Certifying the spin gap of a C₈H₆ hydrocarbon with one triangle and one hexagon in the Pariser–Parr–Pople model

The molecule is C₈H₆, with the SMILES C=C1C=CC2=CC2=C1. Its eight carbons, numbered in that order, have one π orbital each, and the nine bonds are 1–2–…–8, 2–8 and 5–7. The Hamiltonian is H = −t Σ hᵢⱼ + U Σ nᵢ↑nᵢ↓ + Σ Vᵢⱼ(nᵢ − 1)(nⱼ − 1), where hᵢⱼ = Σσ (c†ᵢσ cⱼσ + h.c.) hops along a bond. Here t = 2.4 eV and U = 11.26 eV. The geometry is idealized as flat, with bonds of 1.4 Å, regular rings and radial bonds from the rings. The last sum has each pair of atoms once. At r Å apart, Vᵢⱼ is Ohno's form U/√(1 + (Ur/14.4)²) rounded to 0.01 eV, which at the shortest distances gives 7.59 eV at 1.40 Å, 5.25 eV at 2.425 Å and 4.68 eV at 2.80 Å.

For eight π electrons in this finite lattice model, E(S) is the lowest energy with total spin S. Which spin lies lowest, and by how much?

Bounds are rounded outwards (lower ones down, upper ones up). Gaps and percentages come from the rounded numbers.

The Hückel levels are −5.852, −3.964, −2.516, −0.301, 1.242, 2.884, 3.464 and 5.043 eV, so eight free electrons close a shell below a gap of 1.543 eV. Atom by atom, the frontier orbitals are (0.73, 0.09, −0.21, −0.12, 0.19, 0.30, −0.16, −0.51) at −0.301 eV and (0.30, −0.15, −0.49, 0.41, 0.28, −0.57, 0.01, 0.28) at 1.242 eV. The odd ring on atoms 5, 6 and 7 puts the graph outside Lieb's theorem. The table has the first four of the five possible spins.

S | multiplets | free electrons | E(S) ≤ (numerical eigenvector)
0 | 1,764 | −25.27 | −17.748
1 | 2,352 | −23.72 | −17.096
2 | 720 | −18.32 | −12.874
3 | 63 | −10.90 | −7.224

The trial states suggest Δ = E(1) − E(0) ≈ 0.652 eV, but a positive lower bound on Δ needs a lower bound on E(1) above −17.748 eV. We minimize ⟨H⟩ over moments for which ⟨A†B⟩ is a positive semidefinite matrix, and verify the dual solution in interval arithmetic. The sector enters as ⟨A†Z⟩ = 0 for Z = Σnᵢ − 8 and the total Sᶻ − S and S⁺, which annihilate a multiplet's top state. Rung 0 draws A and B from 1, cᵢσ, nᵢ, nᵢ↑nᵢ↓, cᵢ↑cᵢ↓ and the spins Sᵢ, and each later rung adds a family, all together with adjoints, spin-rotated images and i ↔ j.

rung | added | moments | seconds | E(0) ≥ | E(1) ≥ | Δ ≥ | Δ ≤
0 | – | 212 and 388 | 0.4 | −24.444 | −23.486 | −5.738 | 7.348
1 | nᵢ↓cᵢ↑ on the 8 atoms | 296 and 556 | 0.5 | −21.063 | −20.040 | −2.292 | 3.967
2 | c†ᵢσ cⱼσ′ and cᵢσ cⱼσ′ on the 9 bonds | 680 and 1590 | 5.3 | −18.914 | −17.911 | −0.163 | 1.818
3 | Sᶻᵢcⱼ↑ + S⁻ᵢcⱼ↓ on the 9 bonds | 985 and 2206 | 7.6 | −18.572 | −17.778 | −0.030 | 1.476
4 | nᵢcⱼ↑ on the 9 bonds | 1482 and 3222 | 21 | −18.351 | −17.543 | 0.205 | 1.255

Rung 4 is the first to prove Δ > 0, and the last bracket is 161% as wide as the expected gap. For the other spins, rung 1 without the condition on S⁺ gives E(S) ≥ −15.496 eV for all S ≥ 2. So the ground state is a singlet, and these bounds put every other spin at least 0.205 eV higher. Here the sectors are small enough for verified Cholesky factorizations of H − E. With the numerical eigenvectors they give −17.7488 ≤ E(0) ≤ −17.7487 eV and −17.0970 ≤ E(1) ≤ −17.0969 eV, so 0.6517 ≤ Δ ≤ 0.6519 eV. The differences of each rung's two lower bounds, 1.023, 1.003, 0.794 and 0.808 eV from rung 1 on, are only estimates. At rung 2, a rotation-invariant mixture with only ⟨S²⟩ ≥ 2 has 680 moments and gives E(1) ≥ −18.787 eV, a loss of 0.876 eV. Keeping Sᶻ = 1 but dropping the condition on S⁺ gives −17.933 eV, a loss of 0.022 eV.

Some uncertified moments at rung 4, beside the trial states', are:

moment | S = 0, optimum | S = 0, trial | S = 1, optimum | S = 1, trial
⟨Sᶻ₁⟩ | 0.000 | 0.000 | 0.364 | 0.378
⟨Sᶻ₂⟩ | 0.000 | 0.000 | −0.027 | −0.044
⟨Sᶻ₃⟩ | 0.000 | 0.000 | 0.140 | 0.146
⟨Sᶻ₄⟩ | 0.000 | 0.000 | 0.046 | 0.030
⟨Sᶻ₅⟩ | 0.000 | 0.000 | 0.064 | 0.063
⟨Sᶻ₆⟩ | 0.000 | 0.000 | 0.277 | 0.307
⟨Sᶻ₇⟩ | 0.000 | 0.000 | −0.016 | −0.042
⟨Sᶻ₈⟩ | 0.000 | 0.000 | 0.151 | 0.162
⟨h₁₂⟩ | 1.322 | 1.419 | 0.991 | 0.982
⟨h₂₃⟩ | 0.970 | 0.887 | 1.115 | 1.133
⟨h₂₈⟩ | 0.890 | 0.801 | 1.060 | 1.060
⟨h₃₄⟩ | 1.413 | 1.516 | 1.150 | 1.141
⟨h₄₅⟩ | 1.033 | 0.911 | 1.252 | 1.307
⟨h₅₆⟩ | 1.260 | 1.404 | 0.751 | 0.663
⟨h₅₇⟩ | 0.728 | 0.734 | 0.920 | 0.957
⟨h₆₇⟩ | 0.825 | 0.682 | 0.975 | 1.001
electrons per orbital at −2.516 | 1.951 | 1.937 | 1.919 | 1.927
electrons per orbital at −0.301 | 1.575 | 1.672 | 1.029 | 1.004
electrons per orbital at 1.242 | 0.342 | 0.238 | 0.913 | 0.954
electrons per orbital at 2.884 | 0.123 | 0.149 | 0.105 | 0.071

For the plain Hubbard model on the same graph, in units of t, the first rungs give these lower bounds on Δ.

model | E(0) ≤ | E(1) ≤ | difference | rung 1 | rung 2 | rung 3
Hubbard, U = 1t | −8.597 | −8.178 | 0.419 | 0.324 | 0.339 | 0.377
Hubbard, U = 2t | −6.989 | −6.718 | 0.271 | −0.041 | 0.031 | 0.144
Hubbard, U = 4t | −4.728 | −4.580 | 0.148 | −0.568 | −0.392 | −0.119